Two spinless fermions on a ring with a barrier

Two spinless fermions (ħ = m = 1) move in the continuum on a ring of circumference 8, with −4 ≤ x ≤ 4, in the potential v(x) = 0.5χ[−0.5, 0.5], where χ is 1 on its interval and 0 elsewhere. They have the Rydberg-dressed repulsion w(r) = 1/[1 + r⁶] along the chord r = (8/π)|sin(πΔx/8)|. E is the lowest level without flux. What does a flux Φ of half a quantum do?

Bounds, including those on w and one-particle levels, are rounded outwards (lower ones down, upper ones up). Tabulated gaps come from the printed numbers.

The lowest one-particle levels are:
Φ | orbital | free wavenumber | energy to first order in v | certified at least
0 | 1 | 0 | 0 + 0.0625 | 0.0398
0 | 2, 3 | ±(1/4)π | 0.3084 + 0.0625 ± 0.0563 | 0.3141, 0.4239
0 | 4, 5 | ±(1/2)π | 1.2337 + 0.0625 ± 0.0398 | 1.2550, 1.3451
½ | 1, 2 | ±(1/8)π | 0.0771 + 0.0625 ± 0.0609 | 0.0785, 0.1726
½ | 3, 4 | ±(3/8)π | 0.6940 + 0.0625 ± 0.0490 | 0.7065, 0.8117
Dropping w gives E ≥ 0.0398 + 0.3141 = 0.3539, and w ≥ w(8/π) ≥ 0.003 raises that to 0.3569.

A preliminary trial state gives E ≤ 0.4. Bazley's inequality w ≥ P[P(w + c)⁻¹P]⁻¹P − c holds for any projection P and shift c > 0. If P keeps the orbital products with energy under the cutoff 0.4 + c, all others stay at or above 0.4, and a finite matrix gives the bound. For the orbitals (1,2) alone, ⟨w⟩ ≈ 0.280 − 0.235 ≈ 0.045 would become 1/3.080 − 0.3 ≈ 0.025 at c = 0.3. The cutoff 0.7 keeps (1,2) and (1,3), where 1/(w + 0.3) ≈ [[3.080, 0], [0, 3.034]]. From unrounded entries and orbital energies, H becomes [[0.3787, 0], [0, 0.4933]], which gives 0.378. The best trial state's main configurations in the first eight orbitals have these uncertified weights.
orbitals | energy | in that matrix's lowest state | in the best trial state
(1,2) | 0.0398 + 0.3141 = 0.3539 | 1.0000 | 0.9942
(2,3) | 0.3141 + 0.4239 = 0.7380 | left out | 0.0025
(2,5) | 0.3141 + 1.3451 = 1.6592 | left out | 0.0014
(3,4) | 0.4239 + 1.2550 = 1.6789 | left out | 0.0014
all others | – | under 0.0005 | 0.0005

Rayleigh–Ritz gives upper bounds, and gaps are relative to w's effect, 0.0371.
c | cutoff | states | lower | upper | gap | time
0.3 | 0.7 | 2 | 0.378 | 0.399 | 57% | 30 ms
1 | 1.4 | 5 | 0.3870 | 0.3971 | 27% | 20 ms
3 | 3.4 | 16 | 0.3904 | 0.3923 | 5.1% | 30 ms
10 | 10.4 | 46 | 0.390989 | 0.391017 | 0.075% | 30 ms
30 | 30.4 | 145 | 0.3910003 | 0.3910041 | 0.010% | 50 ms
At the fixed cutoff 10.4, c = 0.5 gives 0.390662, c = 5 gives 0.390965, c = 10 gives 0.390989 and c = 11 gives only the omitted states' 10.4 − 11 = −0.6. Altogether 0.3910003 ≤ E ≤ 0.3910041. Even without w, the enclosures of the orbital energies would leave a gap of 1.6×10⁻⁶.

The same method encloses the other state.
state | bound without w | main orbitals and weight | lower | upper | minus E
lowest level at Φ = ½ | 0.2511 | (1,2), over 99% | 0.2903300 | 0.2903354 | [−0.1006741, −0.1006649]
The flux lowers the ground state by between 0.1006649 and 0.1006741.

Other repulsions give:
w | ground state at Φ = 0 | at Φ = ½ | shift
0.1/[1 + r⁶] | [0.35839, 0.35840] | [0.25586, 0.25587] | [−0.10254, −0.10252]
0.25/[1 + r⁶] | [0.36461, 0.36463] | [0.26242, 0.26243] | [−0.10221, −0.10218]
0.5/[1 + r⁶] | [0.37420, 0.37421] | [0.27254, 0.27255] | [−0.10167, −0.10165]
1.5/[1 + r⁶] | [0.40539, 0.40541] | [0.30559, 0.30561] | [−0.09982, −0.09978]